Casimir bounds for a Heisenberg magnet in a field on an infinite ladder with crossed diagonals

Site i has spin sᵢ and spin vector Sᵢ (ħ = 1). H is the sum of h over all shifts of the site numbers by multiples of 2. Enclose the ground-state energy per cell, e₀, for
  (a) h = S₁·S₂ + S₁·S₃ + S₁·S₄ + S₂·S₃ + S₂·S₄ − 6(S₁ᶻ + S₂ᶻ), with all spins 1
  (b) h = 2S₁·S₂ + S₁·S₃ + S₁·S₄ + S₂·S₃ + S₂·S₄ − (S₁ᶻ + S₂ᶻ), with all spins 1/2
  (c) h = 3S₁·S₂ + S₁·S₃ + 2S₁·S₄ + 2S₂·S₃ + S₂·S₄ − 4(S₁ᶻ + S₂ᶻ), with all spins 1/2

Bounds are rounded outwards (lower ones down, upper ones up). Percentages come from the rounded numbers as printed.

(a) Giving each term its own lowest eigenvalue, e₀ ≥ −22. Larger blocks can do better, and the addition of angular momenta solves some of them. Translates of a term count as the same term.

Two groups of sites whose spins add up to p and q have, at total spin S, a scalar product of at least [S(S+1) − p(p+1) − q(q+1)]/2. When a block's field μ equals one of its allowed values of S, S(S+1)/2 − μS is least there. Allowing single bonds to take shares of the field, write h as the sum of the left sides in
  S₃·S₁ − (S₁ + S₃)ᶻ ≥ (2 − 2·2)/2 − 1 = −2
  S₃·S₂ − (S₂ + S₃)ᶻ ≥ −2
  S₁·S₂ − (S₁ + S₂)ᶻ ≥ −2
  S₁·S₄ − 2(S₁ + S₄)ᶻ ≥ (6 − 2·2)/2 − 4 = −3
  S₄·S₂ − (S₂ + S₄)ᶻ ≥ −2
The shared terms add up: −1·2 − 1 − 1 − 1·2 = −6 for S₁ᶻ; −1 − 1 − 1·2 − 1·2 = −6 for S₂ᶻ. So e₀ ≥ −11. Allowing stars (a site with some of its neighbours) gains nothing.

Over all pairs of a group with total spin S, Σ Sᵢ·Sⱼ = [S(S+1) − Σ sᵢ(sᵢ+1)]/2. Allowing fully connected groups, write h as the sum of the left sides in
  −S₁·S₂ ≥ −1
  S₁·S₂ + S₁·S₃ + S₁·S₄ + S₂·S₃ + S₂·S₄ + S₃·S₄ − 3(S₁ + S₂ + S₃ + S₄)ᶻ ≥ (12 − 4·2)/2 − 9 = −7
Here −1 + 1·2 = 1 for S₁·S₂; −1·6 = −6 for S₁ᶻ, S₂ᶻ. So e₀ ≥ −8. Allowing bipartite blocks (two groups with every bond between them) gains nothing.

For an upper bound, take the state, repeated every four sites, with
  S₅ + S₆ (spin 2) and S₄ + S₇ (spin 2) coupled to spin 3 up, with scalar product 0 and ⟨S₄ᶻ⟩ = ⟨S₅ᶻ⟩ = ⟨S₆ᶻ⟩ = ⟨S₇ᶻ⟩ = 3/4
In a group of sites at its largest spin p, Sᵢ acts as sᵢ/p times the group's spin, and an inner bond gives sᵢsⱼ. The moments follow from a rule: if spins p and q are coupled to total spin S with Sᶻ = S, the first has the mean z component [S(S+1) + p(p+1) − q(q+1)]/(2S + 2). A bond between separate factors of the state gives ⟨Sᵢᶻ⟩⟨Sⱼᶻ⟩. Two cells give e₀ ≤ [1 + (3/4)·(3/4) + (3/4)·(3/4) + (3/4)·(3/4) + (3/4)·(3/4) + (3/4)·(3/4) − 6·3]/2 = −227/32 ≤ −7.0937.

Hence −8 ≤ e₀ ≤ −7.0937, a gap of 13% of the trial energy's depth below the spectrum's mean (at 0). A ring of 8 sites gives −7.750 (uncertified).

(b) Term by term, e₀ ≥ −11/2.

If the spins of two groups of sites add up to p ≥ q, the scalar product of their spin vectors is at least −q(p + 1). Allowing single bonds to take shares of the field, write h as the sum of the left sides in
  S₃·S₁ ≥ −(1/2)·(3/2) = −3/4
  S₃·S₂ ≥ −3/4
  2S₁·S₂ ≥ −2·(1/2)·(3/2) = −3/2
  S₁·S₄ − (S₁ + S₄)ᶻ ≥ (2 − 2·(3/4))/2 − 1 = −3/4
  S₄·S₂ ≥ −3/4
So e₀ ≥ −9/2 = −4.5.

Allowing stars, write h as the sum of the left sides in
  S₁·S₂ − (S₁ + S₂)ᶻ ≥ −3/4
  (1/2)S₃·(S₁ + S₂ + S₄ + S₅ + S₆) ≥ −(1/2)·(1/2)·(7/2) = −7/8
  (1/2)S₄·(S₁ + S₂ + S₃ + S₅ + S₆) ≥ −7/8
Here 1 + 1/2 + 1/2 = 2 for S₁·S₂; (1/2)·2 = 1 for S₁·S₃, S₂·S₄; 1/2 + 1/2 = 1 for S₂·S₃, S₁·S₄. So e₀ ≥ −5/2 = −2.5.

Allowing fully connected groups, write h as the sum of the left sides in
  (1/2)[S₁·S₂ + S₁·S₃ + S₁·S₄ + S₂·S₃ + S₂·S₄ + S₃·S₄] ≥ (1/2)(0 − 4·(3/4))/2 = −3/4
  (1/2)[S₁·S₂ + S₁·S₃ + S₁·S₄ + S₂·S₃ + S₂·S₄ + S₃·S₄ − (S₁ + S₂ + S₃ + S₄)ᶻ] ≥ (1/2)[(2 − 4·(3/4))/2 − 1] = −3/4
Here (1/2)·2 + (1/2)·2 = 2 for S₁·S₂; 1/2 + 1/2 = 1 for S₁·S₃, S₁·S₄, S₂·S₃, S₂·S₄; −(1/2)·2 = −1 for S₁ᶻ, S₂ᶻ. So e₀ ≥ −3/2 = −1.5.

For an upper bound, take the state, repeated every two sites, with
  the singlet S₁·S₂ = −3/4
This gives ⟨h⟩ = 2·(−3/4) = −3/2 = −1.5. The bounds meet, so e₀ = −3/2 = −1.5.

(c) Term by term, e₀ ≥ −43/4.

Allowing single bonds to take shares of the field, write h as the sum of the left sides in
  S₃·S₁ ≥ −3/4
  2S₃·S₂ ≥ −3/2
  3[S₁·S₂ − (S₁ + S₂)ᶻ] ≥ 3[(2 − 2·(3/4))/2 − 1] = −9/4
  S₁·S₄ ≥ −3/4
  S₁·S₄ − (S₁ + S₄)ᶻ ≥ −3/4
  S₄·S₂ ≥ −3/4
Here −3 − 1 = −4 for S₁ᶻ, S₂ᶻ; 1 + 1 = 2 for S₁·S₄. So e₀ ≥ −27/4 = −6.75.

Allowing stars, write h as the sum of the left sides in
  S₃·S₂ − (S₂ + S₃)ᶻ ≥ −3/4
  2[S₁·S₂ − (S₁ + S₂)ᶻ] ≥ 2[(2 − 2·(3/4))/2 − 1] = −3/2
  S₁·S₄ − (S₁ + S₄)ᶻ ≥ −3/4
  (1/2)S₃·(S₁ + S₂ + S₄ + S₅ + S₆) ≥ −7/8
  (1/2)S₄·(S₁ + S₂ + S₃ + S₅ + S₆) ≥ −7/8
Here 1 + 1/2 + 1/2 = 2 for S₂·S₃, S₁·S₄; −1 − 2 − 1 = −4 for S₁ᶻ, S₂ᶻ; 2 + 1/2 + 1/2 = 3 for S₁·S₂; (1/2)·2 = 1 for S₁·S₃, S₂·S₄. So e₀ ≥ −19/4 = −4.75.

Allowing fully connected groups, write h as the sum of the left sides in
  (1/2)(−S₁·S₃) ≥ −1/8
  (1/2)(−S₂·S₄) ≥ −1/8
  (1/2)[S₃·S₂ − (S₂ + S₃)ᶻ] ≥ (1/2)[(2 − 2·(3/4))/2 − 1] = −3/8
  (1/2)[S₁·S₄ − (S₁ + S₄)ᶻ] ≥ −3/8
  (3/2)[S₁·S₂ + S₁·S₃ + S₁·S₄ + S₂·S₃ + S₂·S₄ + S₃·S₄ − (S₁ + S₂ + S₃ + S₄)ᶻ] ≥ (3/2)[(2 − 4·(3/4))/2 − 1] = −9/4
Here −1/2 + 3/2 = 1 for S₁·S₃, S₂·S₄; 1/2 + 3/2 = 2 for S₂·S₃, S₁·S₄; −1/2 − 1/2 − (3/2)·2 = −4 for S₁ᶻ, S₂ᶻ; (3/2)·2 = 3 for S₁·S₂. So e₀ ≥ −13/4 = −3.25. Allowing bipartite blocks gains nothing.

For an upper bound, take the state, repeated every four sites, with
  the singlet S₁·S₂ = −3/4
  S₃ᶻ = S₄ᶻ = 1/2
Two cells give e₀ ≤ [3·(−3/4) + 3·(1/2)·(1/2) − 4]/2 = −11/4 = −2.75.

Hence −3.25 ≤ e₀ ≤ −2.75, a gap of 18% of the trial energy's depth below the spectrum's mean (at 0). A ring of 12 sites gives −2.957.